Ground state of 17 particles with the logarithmic repulsion −ln r on an oblate spheroid

17 identical classical particles lie on the spheroid ρ² + (z/0.5)² = 1 (ρ is the distance from the z axis). Each of the 136 pairs adds v = −ln r, with r the straight-line distance. Enclose the lowest energy E₀ over all configurations.

Bounds are rounded outwards (lower ones down, upper ones up). Gaps come from the printed bounds.

The tangent in r² at r = 1.46 gives v ≥ 0.12156 − 0.23457r² (rounded outwards). All points lie in a ball of squared radius 1, so Σ_pairs r² ≤ 289, and E₀ ≥ −51.3. A regular 17-gon at ρ = 1 has the distances 0.367, 0.722, 1.053, 1.347, 1.596, 1.79, 1.924, 1.991. Unrounded, they give v = 1.001, 0.3251, −0.05151, −0.2982, −0.4675, −0.5824, −0.6542, −0.6889, so E₀ ≤ −24.082.

The best of 600 numerical descents (point group Cs), with its particles grouped by place on the meridian, and with distances and energies from the unrounded positions:
particles | ρ | z | azimuths φ (°) | nearest r | Σv within
9 | 0.98 to 1 | 0.02 to 0.09 | 0 43 65 107 149 191 234 276 318 | 0.38 to 0.4 | −9.1978
8 | 0.98 to 0.99 | −0.09 to −0.07 | 21 86 128 170 212 255 297 339 | 0.38 to 0.4 | −7.7437
Pairs between rows add −7.2343. The total, verified and rounded up, gives E₀ ≤ −24.1758.

Let K(x, x′) = Σ_m K_m(s, s′) cos m(φ − φ′), s being the place on the meridian. If each K_m is a positive semidefinite form in a few functions of s, then Σ_ij K, with i = j included, is a sum of squares. Subtracting it and sharing the one-body terms among the pairs gives E₀ ≥ 136 min [v − 2K(x, x′) + W(x) + W(x′)] with W = −K(x, x)/16. With functions adapted to the trial configuration above, a semidefinite program picks K at sampled positions, and the minimum is then bounded rigorously on small cells that cover all positions. Its dual, the relaxed optimum, is a pair distribution that no configuration need have. The table gives its (uncertified) particle count and mean z in zones cut midway between the rows above. Gaps are relative to 17a|v′(a)| = 17.0, with a = 0.397 the median nearest distance.
functions for m = 0, 1, … | relaxed optimum | lower bound | gap | seconds
4 1 1 1 | 16.93 at ≈0, 0.07 at −0.13 | −32.36 | 48% | 5.1
4 3 2 1 1 1 | 16.91 at ≈0, 0.09 at −0.08 | −27.29 | 18% | 5.1
7 5 4 3 2 1 1 1 | 16.88 at ≈0, 0.12 at −0.08 | −25.39 | 7.1% | 7.3
9 7 6 5 4 4 3 2 2 1 1 1 | 15.17 at 0.02, 1.83 at −0.13 | −24.283 | 0.63% | 10
12 10 9 8 7 7 6 5 4 3 3 2 2 1 1 1 | 8.51 at 0.08, 8.49 at −0.08 | −24.1983 | 0.13% | 22

A harmonic costs nothing on a thin ring where its own sum vanishes. On the trial's largest row, the unrounded angles give Σ_ij cos m(φ − φ′) = 0.24, 0.24, 0.29, 0.47, 0.77, 1.25, 2.88, 26.26, 32.96, 3.96, 1.23, 0.5, 0.45, 0.7 for m = 1 to 14. Of the best kernel's gap of 0.0225 (with shares from unrounded values), 14% is the trial's Σ_ij K, led by m = 7 (5%) and m = 6 (4%). Passing from sampled positions to whole cells loses 45%, and the rest is pairs above the minimum.

The number n of particles with z > 0 is 9 in the trial and 8.51 in the best kernel's relaxed optimum. Once n is fixed, pairs with two, one or no particles there can have separate minima. For n = 9 a new kernel gives 36 × (−0.1776962) + 72 × (−0.1779424) + 28 × (−0.1781707) ≥ −24.1977. One more kernel is made for n = 0 to 8 together and one for n = 10 to 17 together (47 s in all), and each n takes the best bound from any kernel, the earlier ones included:
n | E, at least
0 to 1 | −24.1743
2 | −24.1784
3 | −24.1824
4 | −24.1863
5 | −24.1902
6 | −24.1939
7 | −24.1975
8 | −24.1983
9 | −24.1977
10 | −24.1939
11 | −24.1901
12 | −24.1853
13 | −24.1798
14 to 17 | −24.1743
Bounds above −24.1758 rule out all but n = 2 to 13 for a ground state. In all, −24.1983 ≤ E₀ ≤ −24.1758, a gap of 0.13% against the tangent's 160%.